A one-dimensional cluster A₂B₂C with contact forces

The real line holds two bosons A of mass 1, two bosons B of mass 1 and one particle C of mass 5. H = Σpᵢ²/2mᵢ + Σgᵢⱼδ(xᵢ − xⱼ) over ten pairs (ħ = 1), where g(AA) = −1, g(AB) = −2, g(AC) = −1, g(BB) = 0 and g(BC) = −3. Is A₂B₂C stable, and where is the bottom E of its spectrum?

Decimal bounds, including those on the margin of stability, are rounded outwards (lower ones down, upper ones up). Percentages come from the printed bounds.

A pair of reduced mass μ has the cusp exp(−κ|x|), with κ = −μg: κ(AA) = 1 × 1/2 = 1/2, κ(AB) = 2 × 1/2 = 1, κ(AC) = 1 × 5/6 = 5/6, κ(BB) = 0 × 1/2 = 0 and κ(BC) = 3 × 5/6 = 5/2. So A₂ is bound at −½ × 1/2 × 1 = −1/4, AB is bound at −½ × 1 × 2 = −1, AC is bound at −½ × 5/6 × 1 = −5/12 and BC is bound at −½ × 5/2 × 3 = −15/4.

Hall–Post: the internal kinetic energy is the sum of the pairs' relative ones with weights (mᵢ + mⱼ)/9, and each weight divides that pair's energy. That gives E ≥ −(1/4)/(2/9) − 4 × 1/(2/9) − 2 × (5/12)/(2/3) − 2 × (15/4)/(2/3) = −253/8 = −31.6250.

Barta: E is at least the least Hψ/ψ of any positive ψ. The product ψ of the ten cusps cancels every δ, and decays in each gap at the rate a = Σκ of the pairs spanning it. With vᵢ = −∂ᵢ ln ψ/mᵢ, the 16 orderings up to reflection have
ordering | a | v | Hψ/ψ = −Σ½mv² | probability
AABBC | 10/3, 17/3, 37/6, 20/3 | −10/3, −7/3, −1/2, −1/2, 4/3 | −467/36 | 0.0641
AABCB | 10/3, 17/3, 37/6, 9/2 | −10/3, −7/3, −1/2, 1/3, 9/2 | −677/36 | 0.0950
AACBB | 10/3, 17/3, 9, 9/2 | −10/3, −7/3, −2/3, 9/2, 9/2 | −1067/36 | 0.0651
ABABC | 10/3, 35/6, 37/6, 20/3 | −10/3, −5/2, −1/3, −1/2, 4/3 | −479/36 | 0.0623
ABACB | 10/3, 35/6, 37/6, 9/2 | −10/3, −5/2, −1/3, 1/3, 9/2 | −689/36 | 0.0923
ABBAC | 10/3, 35/6, 25/3, 20/3 | −10/3, −5/2, −5/2, 5/3, 4/3 | −635/36 | 0.0461
ABBCA | 10/3, 35/6, 25/3, 10/3 | −10/3, −5/2, −5/2, 1, 10/3 | −715/36 | 0.0922
ABCAB | 10/3, 35/6, 35/6, 9/2 | −10/3, −5/2, 0, 4/3, 9/2 | −709/36 | 0.0976
ABCBA | 10/3, 35/6, 35/6, 10/3 | −10/3, −5/2, 0, 5/2, 10/3 | −625/36 | 0.0659
ACABB | 10/3, 25/3, 9, 9/2 | −10/3, −1, −2/3, 9/2, 9/2 | −1027/36 | 0.0443
ACBAB | 10/3, 25/3, 35/6, 9/2 | −10/3, −1, 5/2, 4/3, 9/2 | −799/36 | 0.0683
BAABC | 9/2, 35/6, 37/6, 20/3 | −9/2, −4/3, −1/3, −1/2, 4/3 | −563/36 | 0.0461
BAACB | 9/2, 35/6, 37/6, 9/2 | −9/2, −4/3, −1/3, 1/3, 9/2 | −773/36 | 0.0684
BABAC | 9/2, 35/6, 25/3, 20/3 | −9/2, −4/3, −5/2, 5/3, 4/3 | −719/36 | 0.0341
BACAB | 9/2, 35/6, 35/6, 9/2 | −9/2, −4/3, 0, 4/3, 9/2 | −793/36 | 0.0361
BBAAC | 9/2, 9, 25/3, 20/3 | −9/2, −9/2, 2/3, 5/3, 4/3 | −947/36 | 0.0221
The least value, in AACBB, proves E ≥ −1067/36 ≥ −29.6389. The probabilities go as 1/Πa, halved for ABCBA and BACAB with no separate mirror image, and averaging with their unrounded values gives E ≤ −19.8801.

The v need not be a gradient. Squaring ∂ᵢ + mᵢvᵢ proves E ≥ −max Σ½mv² whenever the separation speeds of two neighbours, before and after their exchange, add up to at least −2g: 2 for AA, 4 for AB, 2 for AC, 0 for BB and 6 for BC. The optimum rounds to this, with v reversed and negated in mirror images.
ordering | v | Σ½mv²
AABBC | −3.94, −2.94, −0.89, −0.89, 1.73 | 20.35795
AABCB | −3.64, −2.64, −1.2, 0.69, 4.07 | 20.3023
AACBB | −3, −2, −0.46, 3.65, 3.65 | 20.3515
ABABC | −4.15, −2.79, −0.84, −0.7, 1.7 | 20.3261
ABACB | −3.78, −2.79, −0.23, 0.53, 4.13 | 20.2934
ABBAC | −4, −2.41, −2.41, 1.45, 1.48 | 20.33535
ABBCA | −3.84, −2.32, −2.32, 1.08, 3.05 | 20.32245
ABCAB | −3.55, −2.77, 0.13, 1.37, 4.29 | 20.32045
ABCBA | −3.68, −2.6, 0, 2.6, 3.68 | 20.3024
ACABB | −2.77, −0.88, −0.42, 3.8, 3.8 | 20.30065
ACBAB | −3.02, −1.04, 2.06, 1.84, 4.32 | 20.41
BAABC | −4.65, −2.01, −1.01, −0.56, 1.65 | 20.3044
BAACB | −4.45, −1.44, −0.44, 0.42, 4.21 | 20.3379
BABAC | −4.43, −2.02, −2.13, 1.42, 1.44 | 20.3133
BACAB | −4.36, −1.14, 0, 1.14, 4.36 | 20.3092
BBAAC | −3.92, −3.92, 0.19, 1.19, 1.3 | 20.3175
In ABCAB, for instance, AB has 0.78 + 3.22 = 4 with BACAB, BC has 2.9 + 3.1 = 6 with ACBAB, CA has 1.24 + 0.76 = 2 with ABACB and AB has 2.92 + 1.08 = 4 with ABCBA. Hence E ≥ −20.41.

For an upper bound, let the rate in a gap depend freely on the two groups that it separates: a = 3.5 for A–AB₂C, 4.3 for B–A₂BC, 7.4 for C–A₂B₂, 5.8 for A₂–B₂C, 6 for AB–ABC, 8.3 for AC–AB₂, 8.3 for B₂–A₂C and 6.7 for BC–A₂B.
ordering | probability | v | Σ½mv² | contacts Σga
AABBC | 0.0541 | −3.5, −2.3, −0.9, −0.7, 1.48 | 14.90 | −3.5 − 11.6 − 22.2 = −37.3
AABCB | 0.0932 | −3.5, −2.3, −0.9, 0.48, 4.3 | 19.00 | −3.5 − 11.6 − 20.1 − 12.9 = −48.1
AACBB | 0.0752 | −3.5, −2.3, −0.5, 4, 4.3 | 26.64 | −3.5 − 5.8 − 24.9 = −34.2
ABABC | 0.0523 | −3.5, −2.5, −0.7, −0.7, 1.48 | 15.22 | −7 − 12 − 13.4 − 22.2 = −54.6
ABACB | 0.0900 | −3.5, −2.5, −0.7, 0.48, 4.3 | 19.32 | −7 − 12 − 6.7 − 12.9 = −38.6
ABBAC | 0.0422 | −3.5, −2.5, −2.3, 0.9, 1.48 | 17.78 | −7 − 16.6 − 7.4 = −31
ABBCA | 0.0893 | −3.5, −2.5, −2.3, 0.96, 3.5 | 20.32 | −7 − 24.9 − 3.5 = −35.4
ABCAB | 0.1006 | −3.5, −2.5, 0, 1.7, 4.3 | 19.94 | −7 − 18 − 6 − 8.6 = −39.6
ABCBA | 0.0618 | −3.5, −2.5, 0, 2.5, 3.5 | 18.50 | −7 − 18 − 18 − 7 = −50
ACABB | 0.0525 | −3.5, −0.96, 0, 4, 4.3 | 25.67 | −3.5 − 8.3 − 16.6 = −28.4
ACBAB | 0.0727 | −3.5, −0.96, 2.3, 1.7, 4.3 | 21.76 | −3.5 − 24.9 − 12 − 8.6 = −49
BAABC | 0.0426 | −4.3, −1.7, −0.7, −0.7, 1.48 | 16.66 | −8.6 − 6 − 13.4 − 22.2 = −50.2
BAACB | 0.0733 | −4.3, −1.7, −0.7, 0.48, 4.3 | 20.76 | −8.6 − 6 − 6.7 − 12.9 = −34.2
BABAC | 0.0344 | −4.3, −1.7, −2.3, 0.9, 1.48 | 19.22 | −8.6 − 12 − 16.6 − 7.4 = −44.6
BACAB | 0.0409 | −4.3, −1.7, 0, 1.7, 4.3 | 21.38 | −8.6 − 6 − 6 − 8.6 = −29.2
BBAAC | 0.0249 | −4.3, −4, 0, 0.9, 1.48 | 23.13 | −16.6 − 8.3 − 7.4 = −32.3
The unrounded entries give E ≤ −20.0749, and sums of 3, 8 and 24 such functions, with identical particles told apart and then symmetrized, give −20.1180, −20.1656 and −20.1834 (3.3 s).

Against E ≤ −20.1834, relative gaps are 57% for Hall–Post, 47% for Barta and 0.71% for the unrounded v, whose bound is −20.3266 (30 ms). Uncertified, the optimum's multipliers (and the trial state) give probability 0.103 (0.102) to ABCAB, 0.090 (0.093) to AABCB and 0.089 (0.090) to ABBCA, the trial state's three likeliest orderings, while ⟨δ⟩ is 1.66 (1.67) for AA, 1.99 (1.95) for AB, 2.20 (2.25) for AC, 1.81 (1.81) for BB and 3.11 (3.10) for BC.

The same bound on the fragments gives thresholds of at least −13.0171 for A + AB₂C, at least −10.2645 for B + A₂BC, at least −7.8029 for A₂ + B₂C, at least −7.3970 for AB + ABC, at least −6.6228 for BC + A₂B, at least −6.0047 for C + A₂B₂, at least −2.5603 for AC + AB₂ and at least −1.4497 for B₂ + A₂C. So A₂B₂C is stable, by at least 7.1663, or about 36% of |E|.